Rydberg blockade on a 29-site patch of the kagome lattice, at detuning Δ = 2

29 atoms sit on a triangular grid of spacing 1 (dots are empty):
   .   .   1   .   .   .
 .   2   3   4   5   .
   .   6   .   7   .   .
 8   9  10  11  12  13
  14   .  15   .  16   .
17  18  19  20  21  22
   .  23   .  24   .  25
 .  26  27  28  29   .
A radius of 2.3 blockades 139 pairs. No such pair may be doubly excited. In units of half the Rabi frequency, H = −Σ σˣᵢ − Δk on the allowed configurations, where k counts excited atoms and Δ = 2. Bound the lowest energy E₀.

Bounds, including those on Hψ/ψ, ⟨k⟩ and the cliques' levels, are rounded outwards (lower ones down, upper ones up). Widths come from the printed bounds.

Keeping the blockade only inside the cliques {1,2,3,4,6}, {5,7,13}, {8,9,10,14,18}, {11,12,15,16,20,21}, {17}, {19,23,26,27,28}, {22,24,25,29} enlarges the space, which can only lower the energy. Each clique is then a superatom whose drive grows as √size, with lowest level −(2 + √(4 + 4×6))/2 > −3.646, −(2 + √(4 + 4×5))/2 > −3.45, −(2 + √(4 + 4×4))/2 > −3.237, −(2 + √(4 + 4×3))/2 = −3 and −(2 + √(4 + 4×1))/2 > −2.415, so E₀ ≥ −3.646 − 3×3.45 − 3.237 − 3 − 2.415 = −22.648.

Off-diagonal elements are ≤ 0, so E₀ ≥ min Hψ/ψ for any ψ > 0 (Barta). The N(k) configurations with k excitations leave at most F(k) atoms free to be excited. Take ψ = 0.7ᵏ. Then Hψ/ψ (last column) is lowest for an excited set that leaves the most free:
k | N | such a set | its free atoms | F | −k/0.7 − 2k − 0.7F ≥
0 | 1 | {} | {1…29} | 29 | −20.3
1 | 29 | {25} | {1…15,17,18,19,20,23,26,27,28} | 23 | −19.53
2 | 267 | {13,25} | {1,2,3,4,6,8,9,10,14,15,17,18,19,20,23,26,27,28} | 18 | −19.46
3 | 943 | {1,13,25} | {8,9,10,14,15,17,18,19,20,23,26,27,28} | 13 | −19.39
4 | 1206 | {13,20,25,26} | {1,2,3,4,6,8,9,14} | 8 | −19.32
5 | 454 | {13,14,20,25,26} | {1,2,3,4} | 4 | −19.95
6 | 38 | {1,8,13,15,25,26} | {} | 0 | −20.58
So this ψ gives E₀ ≥ −20.58. From above, ψ = 0.8ᵏ weights the rows by N×0.64ᵏ ≈ 1, 18.6, 109, 247, 202, 48.7, 2.61. The unrounded weights give ⟨k⟩ ≥ 3.25115, so E₀ ≤ −(2 + 2/0.8)⟨k⟩ ≤ −14.63.

Now let ψ be any function of k. Barta gives E₀ ≥ −19.66 if every ratio r(k) = ψ(k+1)/ψ(k) has F(k)r(k) ≤ 19.66 − 2k − k/r(k−1). Rounding each down:
  r(0) = 19.66/29 → 0.677
  r(1) = (19.66 − 2 − 1/0.677)/23 → 0.703
  r(2) = (19.66 − 4 − 2/0.703)/18 → 0.711
  r(3) = (19.66 − 6 − 3/0.711)/13 → 0.726
  r(4) = (19.66 − 8 − 4/0.726)/8 → 0.768
  r(5) = (19.66 − 10 − 5/0.768)/4 → 0.787
and finally 19.66 − 12 − 6/0.787 ≈ 0.036 ≥ 0. This is a tridiagonal eigenproblem with squared off-diagonals (k+1)F(k) = 29, 46, 54, 52, 40, 24. Rayleigh's upper bound replaces F(k) by its mean (k+1)N(k+1)/N(k), giving 29, 2²×267/29 ≈ 36.8, 3²×943/267 ≈ 31.8, 4²×1206/943 ≈ 20.5, 5²×454/1206 ≈ 9.41, 6²×38/454 ≈ 3.01.

Barta's and Rayleigh's bounds, each optimized separately, with parameters counted after symmetry and widths relative to the 4.2245 that driving provably gains below −12:
  ψ(k), from the two tridiagonal eigenvalues (6 parameters): [−19.6514, −14.8735], 113%
  a factor per excited atom (29 parameters, 0.6 s): [−19.3366, −16.0952], 77%
  × a function of k (34 parameters, 0.4 s): [−17.9884, −16.1103], 44%
  × a factor per free atom (63 parameters, 1 s): [−16.7962, −16.2018], 14%
  eigenvector (all 2938 configurations): [−16.2246, −16.2245]

Eigenvectors also give E₀ ≥ −15.1392 at Δ = 1.75 and −17.3795 at 2.25. By concavity in Δ, the ground state's ⟨k⟩ lies between 4(16.2245 − 15.1392) = 4.3412 and 4(17.3795 − 16.2245) = 4.62.